Is there a complete gap above band 2 of a hexagonal lattice with space group P3̄m1?

An atom in the infinite continuum has H = −∇² + V with

V = 0.8 cos z − 0.3 [cos(x − z) + cos(y + z) + cos(x − y + z)].

The coordinates are the phases bᵢ·r of the cell's reciprocal basis, so ∇² = ∂x² + ∂x∂y + ∂y² + 0.5∂z², with energies in units of ħ²b₁²/2m. Reciprocal vectors G = (h, j, l) have integer entries, and |G|² = h² + hj + j² + 0.5l². Bound Δ = min E₃(k) − max E₂(k), over the whole Brillouin zone of the primitive cell. Γ is the point k = 0.

Bounds are rounded outwards (lower ones down, upper ones up), and squared distances are rounded up. Percentages and bounds on Δ come from the printed numbers, unless marked “before rounding” or “by slope”.

Term by term V ≥ −(0.8×1 + 0.3×3) = −1.7, and subdividing the cell proves V ≥ v = −1.48. Treated as separate oscillators (uncertified), the wells give Δ ≈ 0.89.

well at (in units of π) | per primitive cell | V | curvatures κ | quanta √(2κ) | lowest level
(2/3, 4/3, 0.82) | 2 | −1.47 | 0.397, 0.397, 0.737 | 0.891, 0.891, 1.21 | 0.03
(0, 0, 0) | 1 | −0.10 | 0.0500, 0.450, 0.450 | 0.316, 0.949, 0.949 | 1.01

Symmetry and time reversal leave 1/12 of the zone, a polyhedron with corners A = (0, 0, 1/2), A′ = (0, 0, −1/2), L = (1/2, 0, 1/2), L′ = (1/2, 0, −1/2), H = (1/3, 1/3, 1/2) and H′ = (1/3, 1/3, −1/2), where |k|² ≤ 11/24. Plane waves up to a cutoff give upper bounds. On the rest H(k) ≥ d(G) = (|G| − |k|max)² − 1.48. If every d exceeds 0.6, subtracting Σ V|G⟩⟨G|V/(d − 0.6) over them (Schur) gives a lower matrix, whose levels below 0.6 are lower bounds at every k. Where a coarse search puts the edges, the two matrices give:

G² up to | waves | least d | E₂ at Γ | E₃ at K = (1/3, 1/3, 0)
2 | 23 | (√3 − 0.677)² − 1.48 ≈ −0.4 | ≤ 0.1630, no lower bound | ≤ 0.1142, no lower bound
4.5 | 73 | (√5 − 0.677)² − 1.48 ≈ 1.0 | [0.0884, 0.1354] | [0.0325, 0.0776]
7.5 | 157 | (√8 − 0.677)² − 1.48 ≈ 3.1 | [0.13186, 0.13199] | [0.07345, 0.07364]
11.5 | 273 | (√12 − 0.677)² − 1.48 ≈ 6.3 | [0.1319382, 0.1319398] | [0.0735479, 0.0735502]

With 273 waves, the symmetry points and corners show that Δ ≤ 0.0736 − 0.1319 = −0.0583:

k | levels for V = 0 | lower bands, roughly | E₂ | E₃
Γ | 0, 1/2 (×2) | −0.484 | [0.1319, 0.1320] | [0.4727, 0.4728]
A | 1/8 (×2), 9/8 (×14) | −0.480 | [0.1033, 0.1034] | [0.4757, 0.4758]
M = (1/2, 0, 0) | 1/4 (×2), 3/4 (×6) | −0.315 | [−0.1889, −0.1888] | [0.3024, 0.3025]
K = (1/3, 1/3, 0) | 1/3 (×3) | −0.238 | [−0.2384, −0.2383] | [0.0735, 0.0736]
L | 3/8 (×4) | −0.312 | [−0.1849, −0.1848] | [0.3062, 0.3063]
H | 11/24 (×6) | −0.236 | [−0.2358, −0.2357] | [0.0857, 0.0858]

In between, use that H(k) − |k|² is affine in k. Cut the domain into eight cells and freeze the two lowest states of each centre. Their top Ritz value is at least E₂ and convex in k, so the corners prove E₂ ≤ 0.3446:

corners (worst 6 cells) | top Ritz value there
A, A′, (1/4, 0, 0), (1/6, 1/6, 0) | 0.3401, 0.3446, 0.0506, 0.0394
(1/6, 1/6, 0), A′, L′, H′ | 0.0581, 0.3434, −0.1411, −0.1754
A, L, H, (1/6, 1/6, 0) | 0.3387, −0.1214, −0.1445, 0.0643
(1/4, 0, 0), A′, L′, (1/6, 1/6, 0) | 0.0417, 0.3269, −0.1269, 0.0396
A, L, (1/4, 0, 0), (1/6, 1/6, 0) | 0.3166, −0.0778, 0.0403, 0.0405
(1/6, 1/6, 0), L, L′, H′ | 0.0219, 0.0391, −0.1059, −0.1059

For E₃, cut the domain afresh, and in each cell add to the lower matrix a large multiple of the projector on the centre's two lowest states. That has rank two, so the least eigenvalue μ is still at most E₃. For any point c, μ − |k − c|² is concave in k, so its least value at the corners bounds the whole cell. With rounded entries this gives E₃ ≥ −0.0276:

corners (worst 6 cells) | μ there | c | squared distance to c | least difference
(1/6, 1/6, 0), L, L′, H′ | 0.1989, 0.2689, 0.2678, 0.0210 | (0.38, 0.24, −0.21) | 0.0886, 0.2953, 0.0853, 0.0486 | −0.0276
A, A′, L′, (1/6, 1/6, 0) | 0.2351, 0.3192, 0.1351, 0.2308 | (0.28, 0, −0.07) | 0.2409, 0.1709, 0.1409, 0.0242 | −0.0058
A, L, L′, (1/6, 1/6, 0) | 0.2159, 0.3008, 0.1787, 0.2087 | (0.26, 0, −0.02) | 0.2028, 0.1928, 0.1728, 0.0212 | 0.0059
(1/6, 1/6, 0), A′, L′, H′ | 0.2267, 0.2688, 0.2396, 0.0312 | (0.29, 0.29, −0.5) | 0.1707, 0.2523, 0.0673, 0.0057 | 0.0165
A, L, H, (1/6, 1/6, 0) | 0.2662, 0.2603, 0.0299, 0.2335 | (0.28, 0.28, 0.5) | 0.2352, 0.0652, 0.0086, 0.1636 | 0.0213
(1/6, 1/6, 0), (5/12, 1/6, 0), (1/3, 1/3, 0), H′ | 0.2126, 0.1211, 0.0585, 0.0701 | (0.33, 0.33, −0.23) | 0.1065, 0.0465, 0.0265, 0.0365 | 0.0320

Conversely, E₂ ≥ 0.1319382 at Γ and E₃ ≤ 0.0735502 at K = (1/3, 1/3, 0), so Δ ≤ −0.0583880. The slack is the distance to that, as a share of its size. Now bisect the worst cell repeatedly, each half keeping its parent's bound if that is better. Here the corner values and distances aren't rounded. For comparison, the last column uses only that √(E + 1.48) has slope at most 1 in k, with at least as many cells.

cells | max E₂ ≤ | min E₃ ≥ | Δ ≥ | slack | time | Δ ≥, by slope
3 + 3 | 0.5887 | −0.1359 | −0.7246 | 1141% | 0.2 s | −2.7385
8 + 8 | 0.3446 | −0.0272 | −0.3718 | 537% | 0.5 s | −1.9381
40 + 40 | 0.1668 | 0.0477 | −0.1191 | 104% | 3.3 s | −0.9880
200 + 200 | 0.13195 | 0.07295 | −0.05900 | 1.0% | 16 s | −0.4679
200 + 800 | 0.1319410 | 0.0735479 | −0.0583931 | 0.0087% | 48 s | −0.2594

So −0.0583931 ≤ Δ ≤ −0.0583880, and the bands overlap. Before rounding, the cutoff's uncertainty in the two levels behind the upper bound makes up 77% of this interval. Discarding the cells whose bounds rule them out puts the maximum within 0.012 of Γ and the minimum within 0.012 of K = (1/3, 1/3, 0), up to symmetry, so the overlap is indirect.

The same proof at other depths gives:

V scaled by | max E₂ | min E₃ | Δ
0.5 | [0.4285, 0.4405] | [0.2618, 0.2623] | [−0.1787, −0.1662]
1 | [0.1319382, 0.1319410] | [0.0735479, 0.0735502] | [−0.0583931, −0.0583880]
1.5 | [−0.3202, −0.3187] | [−0.2020, −0.2004] | [0.1167, 0.1198]
2 | [−0.8270, −0.8242] | [−0.5403, −0.5378] | [0.2839, 0.2892]

The gap opens between 1 and 1.5 times this depth.